Weighted cluster bounds for the attractive Hubbard model on a chain with four-rings, pentagons and four sites per cell at n = 1

Spin-½ electrons move on an infinite one-dimensional lattice with sites A, B, C and D in each cell. Each cell's bonds, with the far end's cell offset in brackets, are of three types:
  α: A–C, B–C, B–C(1), C–A(1)
  β: C–D
  γ: D–D(1)
Coordination numbers are 2 for A and B, 5 for C, and 3 for D.

  H = −Σ_bonds t T_ij + Σ_sites U d_i,

with T_ij = Σ_σ (c†_iσ c_jσ + h.c.), n_i = n_i↑ + n_i↓ and d_i = n_i↑ n_i↓. Here t = 1 and U = −2. There is n = 1 electron per site, and e is the ground-state energy per site. How well do clusters of 2 to 8 sites, and stars, bound e from below?

Bounds are rounded outwards (lower ones down, upper ones up), and levels are rounded down unless marked “about”. Unless stated otherwise, gaps and percentages come from the printed numbers.

Single bonds. Sharing each site's terms equally among its bonds writes H − μ Σ n_i, with μ = −1, as a sum of two-site operators h.
  α, 4 per cell (1 = A, 2 = C): h = −T_12 − d_1 − 0.4 d_2 + 0.5 n_1 + 0.2 n_2. With N = 0 to 4 electrons the lowest levels are 0, 0.35 − 0.05√409 ≥ −0.6612, 0.35 − 0.05√1649 ≥ −1.6804, 0.35 − 0.05√409 ≥ −0.6612 and 0.
  β, 1 per cell (1 = C, 2 = D): h = −T_12 − 0.4 d_1 − (2/3) d_2 + 0.2 n_1 + (1/3) n_2. The levels are 0, 4/15 − (1/15)√226 ≥ −0.7356, 4/15 − (2/15)√229 ≥ −1.7511, 4/15 − (1/15)√226 ≥ −0.7356 and 0.
  γ, 1 per cell (1 = D, 2 = D): h = −T_12 − (2/3)(d_1 + d_2) + (1/3)(n_1 + n_2). The levels are 0, −2/3, 1/3 − (1/3)√37 ≥ −1.6943, −2/3 and 0.
A cell has ⟨Σ n_i⟩ = 4, so e ≥ [4 × (−1.6804) − 1.7511 − 1.6943 − 1 × 4]/4 ≥ −3.5418.

Stars. Give each site its own terms, with μ = −1, and half of each of its bonds. Its neighbours then enter through a single orbital 2, with hopping ½√(Σt²).
  A and B: Σt² = 2 × 1², so h = −√0.5 T_12 − 2 d_1 + n_1, with lowest levels 0, 0.5 − 0.5√3 ≥ −0.3661, −1, 0.5 − 0.5√3 ≥ −0.3661 and 0 for N = 0 to 4.
  C: Σt² = 5 × 1², so h = −√1.25 T_12 − 2 d_1 + n_1, with lowest levels 0, 0.5 − 0.5√6 ≥ −0.7248, 0.5 − 0.5√21 ≥ −1.7913, 0.5 − 0.5√6 ≥ −0.7248 and 0 for N = 0 to 4.
  D: Σt² = 3 × 1², so h = −√0.75 T_12 − 2 d_1 + n_1, with lowest levels 0, −0.5, 0.5 − 0.5√13 ≥ −1.3028, −0.5 and 0 for N = 0 to 4.
So e ≥ [2 × (−1.0000) − 1.7913 − 1.3028 − 1 × 4]/4 ≥ −2.2736.

Upper bounds come from trial states. Uncorrelated sites, filled at random so as to minimize just the on-site terms, have energy −1. A BCS state (on-site pair amplitudes up to 0.35) gives e ≤ −1.9156. Matrix-product states of bond dimension 16, 40 and 100 give e ≤ −1.8788, −1.9165 and −1.9304. A gap is the distance from a lower bound to −1.9304, relative to the energy −1 + 1.9304 = 0.9304 gained over the uncorrelated sites.

Anderson's clusters. Averaging a ground state over the lattice's symmetries keeps its energy and gives equivalent terms equal means. The equivalent sites are A ~ B. So if a cluster operator h has the same total coefficient, for each type of term, as one cell of H − μ Σ n_i, then 4e − 4μ = ⟨h⟩, which is at least the lowest level λ of h over all sectors of particle number and Sᶻ. Each bound has its own best μ, and a cluster's means refer to a mixture of the lowest states of h with the right density. Several clusters (I, II, …) may share h, and then their λ add. In equal sharing, each of them counts once for every symmetric copy that it has per cell. The table gives the lower bound on e when each total is shared equally, and when the shares are optimized. Sites are named by position, so B1 is site B of cell 1.
row | sites | shape | bonds | largest sector | equal weights | optimized | gap | seconds
(a) | A0 C0 D0; C0 D0 D1 | path; path | 1α 1β; 1β 1γ | 9 | −3.1809 | −3.0982 | 126% | 0.1
(b) | C0 D0 D1; B0 C0 C1 | path; path | 1β 1γ; 2α | 9 | −2.7085 | −2.6936 | 82% | <0.1
(c) | B0 C0 D0 D1 | path | 1α 1β 1γ | 36 | −3.0982 | −3.0976 | 125% | <0.1
(d) | B0 C0 D0 C1 D1 | 5-ring | 2α 2β 1γ | 100 | −2.5609 | −2.5609 | 68% | <0.1
(e) | B0 D0 C1 D1 D2 | tree | 1α 1β 2γ | 100 | −2.9739 | −2.9594 | 111% | <0.1
(f) | B0 C0 D0 A1 C1 D1 | 4-ring, two 5-rings | 4α 2β 1γ | 400 | −2.2502 | −2.2502 | 34% | 0.1
(g) | B0 C0 D0 C1 D1 D2 | 5-ring, one dangling site | 2α 2β 2γ | 400 | −2.5223 | −2.4637 | 57% | 0.4
(h) | A0 B0 C0 D0 A1 C1 D1 | 4-ring, two 5-rings, one dangling site | 5α 2β 1γ | 1225 | −2.2851 | −2.2192 | 31% | 0.8
(i) | D0 B1 C1 D1 C2 D2 D3 | 5-ring, two dangling sites | 2α 2β 3γ | 1225 | −2.4975 | −2.4544 | 56% | 0.6
(j) | B0 C0 D0 A1 B1 C1 D1 A2 | 4-ring, two 5-rings, two dangling sites | 6α 2β 1γ | 4900 | −2.2417 | −2.1849 | 27% | 3
(k) | D0 B1 C1 D1 A2 C2 D2 D3 | 4-ring, two 5-rings, two dangling sites | 4α 2β 3γ | 4900 | −2.1578 | −2.1292 | 21% | 3
With equal weights (c), (e), (h) and (i) each lose to some smaller cluster.

Number the sites as listed, from 1. Row (a) has bonds α 12, β 23 in I and β 12, γ 23 in II. Its optimized weights, at μ = −1, round to
  h on I = −4 T_12 − 0.79 T_23 − 4 d_1 − 2 d_2 + 2 n_1 + n_2.
  h on II = −0.21 T_12 − T_23 − 1.29 d_2 − 0.71 d_3 + 0.64 n_2 + 0.36 n_3.
With 0, 1, 2, … electrons the lowest levels are about 0.00, −2.66, −6.791, −6.789, −6.791, −2.66, 0.00 on I; 0.00, −0.55, −1.603, −1.602, −1.602, −0.55, 0.00 on II. The proved minima give e ≥ [−6.7915 − 1.6029 − 1 × 4]/4 = −3.0986. A separate certificate, not shown, has less rounded coefficients, and its own minima over all particle numbers give −3.0982.

Row (b) has bonds β 12, γ 23 in I and α 12 13 in II. Its optimized weights, at μ = −1, round to
  h on I = −T_12 − T_23 − 0.53 d_1 − 2.44 d_2 + 0.44 d_3 + 0.26 n_1 + 1.22 n_2 − 0.22 n_3.
  h on II = −4(T_12 + T_13)/2 − 4 d_1 − 1.47(d_2 + d_3)/2 + 2 n_1 + 0.74(n_2 + n_3)/2.
The levels are about 0.00, −0.96, −2.279, −2.282, −2.284, −0.97, −0.01 on I; 0.00, −1.76, −4.495, −4.30, −4.490, −1.75, 0.01 on II. The proved minima give e ≥ [−2.2845 − 4.4952 − 1 × 4]/4 ≥ −2.6950. A separate certificate with less rounded coefficients gives −2.6936.

Row (g) has bonds α 12 14, β 23 45, γ 35 56. Its optimized weights, at μ = −1.28, round to
  h = −1.91 T_12 − 2.09 T_14 − 0.29 T_23 − 0.71 T_45 − 0.62 T_35 − 0.38 T_56 − 4 d_1 − 0.69 d_2 − 1.31 d_4 − 0.27 d_3 − 1.79 d_5 + 0.06 d_6 + 2.56 n_1 + 0.53 n_2 + 0.75 n_4 + 0.34 n_3 + 1.07 n_5 − 0.13 n_6.
The levels are about 0.00, −1.50, −3.85, −4.18, −4.692, −4.68, −4.735, −4.735, −4.732, −3.69, −2.98, 0.20, 2.24. The proved minimum gives e ≥ [−4.7351 − 1.28 × 4]/4 ≥ −2.4638. A separate certificate with less rounded coefficients gives −2.4637.

Row (k) has bonds α 23 26 35 56, β 34 67, γ 14 47 78. In its certificate, at μ = −0.99, h is the sum over rows of the coefficient times the average of the operators.
operators | equal share | mean at equal shares (uncertified) | optimized coefficient, rounded
T_ij on γ bonds, total −1:
  T_14, T_78 | 2/3 | 1.32 | −0.49
  T_47 | 1/3 | 0.75 | −0.51
d_i on D, total −2:
  d_1, d_8 | 1/2 | 0.27 | −0.11
  d_4, d_7 | 1/2 | 0.35 | −1.89
n_i on D, total 0.99:
  n_1, n_8 | 1/2 | 0.81 | −0.01
  n_4, n_7 | 1/2 | 1.11 | 1
The terms that leave no choice add −4(T_23 + T_26 + T_35 + T_56)/4 − (T_34 + T_67)/2 − 4(d_2 + d_5)/2 − 2(d_3 + d_6)/2 + 1.98(n_2 + n_5)/2 + 0.99(n_3 + n_6)/2.
The levels are about 0.00, −1.38, −3.15, −3.40, −3.90, −4.09, −4.47, −4.49, −4.554, −4.51, −4.564, −4.50, −4.47, −3.66, −3.15, −1.40, −0.08. The proved minimum gives e ≥ [−4.5637 − 0.99 × 4]/4 ≥ −2.1310. A separate certificate with less rounded coefficients gives −2.1292. Equal weights let ⟨T_14⟩ exceed ⟨T_47⟩ by 0.57, and the optimum brings both to about 1.11.

Reweighting (k) gains 0.0286, or 13% of its gap at equal weights. By the unrounded bounds of separate runs, reweighting only T_ij gives 24% of that gain, only n_i gives 11% and only d_i gives 5%. Reweighting all but T_ij gives 39%, all but n_i gives 34% and all but d_i gives 45%.

The gap 0.1988 of (k) splits among the terms of H by the difference of their uncertified means:
term | coefficient per site | mean in the bound | in the best trial state | part of the gap
T_ij on α bonds | −1 | 0.950 | 0.790 | 0.160
T_ij on β bonds | −0.25 | 0.925 | 0.799 | 0.032
T_ij on γ bonds | −0.25 | 1.106 | 0.984 | 0.031
d_i on A and B | −1 | 0.263 | 0.325 | −0.062
d_i on C | −0.5 | 0.469 | 0.381 | 0.044
d_i on D | −0.5 | 0.349 | 0.360 | −0.006

Result: −2.1292 ≤ e ≤ −1.9304, a gap of 21%. The lower bound comes from the separate certificate for row (k). The best mean-field energy found, −1.9156, is too high by 0.0148 to 0.2136.